Torsional levels of 2-fluorophenol

Let φ be the C(also bonded to C and F)–C–O–H dihedral angle of 2-fluorophenol (SMILES Oc1ccccc1F). In cm⁻¹, on 2π-periodic functions,

H = −F d²/dφ² + V, F = 20.9, V = 1140 − 449 cos φ − 697 cos 2φ − 9 cos 3φ + 15 cos 4φ.

V was fitted to MP2/def2-TZVP energies along a relaxed scan (rms error 1 cm⁻¹), and F to the inverse reduced moment of inertia; the rounded numbers define H. Let E₀ < E₁ < … be the levels whose states are even in φ. Bound the ground level E₀ and the spacings above it, and find what they prove about the shape of 2-fluorophenol. All claims are about this model, not about experiment.

Bounds, including derived ones, the tabulated min U and any figure marked "at least", are rounded outwards (lower ones down, upper ones up). Percentages come from the printed numbers.

Between 0° and 180°, V peaks at 98° (1881.6). The well at 0° has V = 0.00 and V″ = 3078.0, so its harmonic quantum is √(2·20.9·3078.0) = 358.69 and its harmonic ground level 179.35. The well at 180° has V = 916.00 and V″ = 2018.0, so its harmonic quantum is √(2·20.9·2018.0) = 290.43 and its harmonic ground level 1061.22.

For any S(φ), Barta's inequality with exp S gives E₀ ≥ min U, where U = V − 20.9(S″ + S′²). A cosine series S makes U a polynomial in cos φ, whose minimum is checked by Sturm's theorem.

S = 8.38 cos φ gives U ≈ 406.155 − 273.858 cos φ + 36.845 cos 2φ − 9.000 cos 3φ + 15.000 cos 4φ, with the minimum 174.664 at 14°.

S = 8.989 cos φ − 0.1483 cos 2φ gives a U with the minima 175.380 at 14° and 175.393 at 87°.

S = 8.820032 cos φ − 0.0588435 cos 2φ − 0.020678 cos 3φ gives a U with the minima 175.52946 at 10° and 175.52950 at 33°.

cosines in S | best min U found | distance to the upper bound 175.530465, relative to the zero-point energy 176 | time
1 | 174.66 | 0.49% | 80 ms
2 | 175.38 | 0.085% | 100 ms
3 | 175.5294 | 0.00061% | 200 ms
4 | 175.530415 | 2.8×10⁻⁵% | 300 ms

Excited levels need another argument. Keep cos mφ for m ≤ M. Within the omitted waves H ≥ 20.9m², and only the first 4 of them couple back, so a finite matrix bounds every level from below. That floor passes E₂ only from m ≈ √(1057/20.9) = 7.1. The upper ends are Ritz values, and the results after this table use M = 20. Rows that would repeat the one above are left out.

M | E₀ | E₂ | time
4 | [102, 202] | [639, 1158] | 5 ms
8 | [175.47, 175.62] | [1056.759, 1056.791] | 8 ms
12 | [175.530460, 175.530479] | [1056.780860, 1056.780862] | 10 ms
16 | [175.530464, 175.530465] | [1056.780860, 1056.780861] | 10 ms

In this table Barta's bound with 4 cosines is passed at M = 12. The lowest harmonic level, 179.35, is too high by at least 3.8.

With E₁ in [843.1821, 843.1822], the spacing E₁ − E₀ is 667.65 to 667.66. The same truncation works in the other sector, where the bounds are subtracted before rounding. Among sin mφ, the lowest level is 342.77 to 342.78 above E₀. E₀ is about 1706.1 below the lowest peak, at 98°.

Which levels belong to the well at 180°? A Ritz vector's residual, over the certified distance to the neighbouring levels, bounds the error in any probability (Davis–Kahan), here by 1×10⁻⁷. The weights from 98° to 180°, with its symmetric images, are:

level | energy | weight
E₀ | [175.530464, 175.530465] | ≤ 0.001
E₁ | [843.1821, 843.1822] | ≤ 0.001
E₂ | [1056.780860, 1056.780861] | ≥ 0.999

So E₂ is the first of these levels to lie mostly in that range, and it is below the well's rim, 1881.6. That conformer of 2-fluorophenol is 881.25 to 881.26 cm⁻¹ above the ground level. Against the well at 0°, the minima alone would say 916.00, and the harmonic levels 881.87.

Gaps and ratios use the printed bounds unless stated. Intermediate decimals and uncertified values are each rounded from full precision.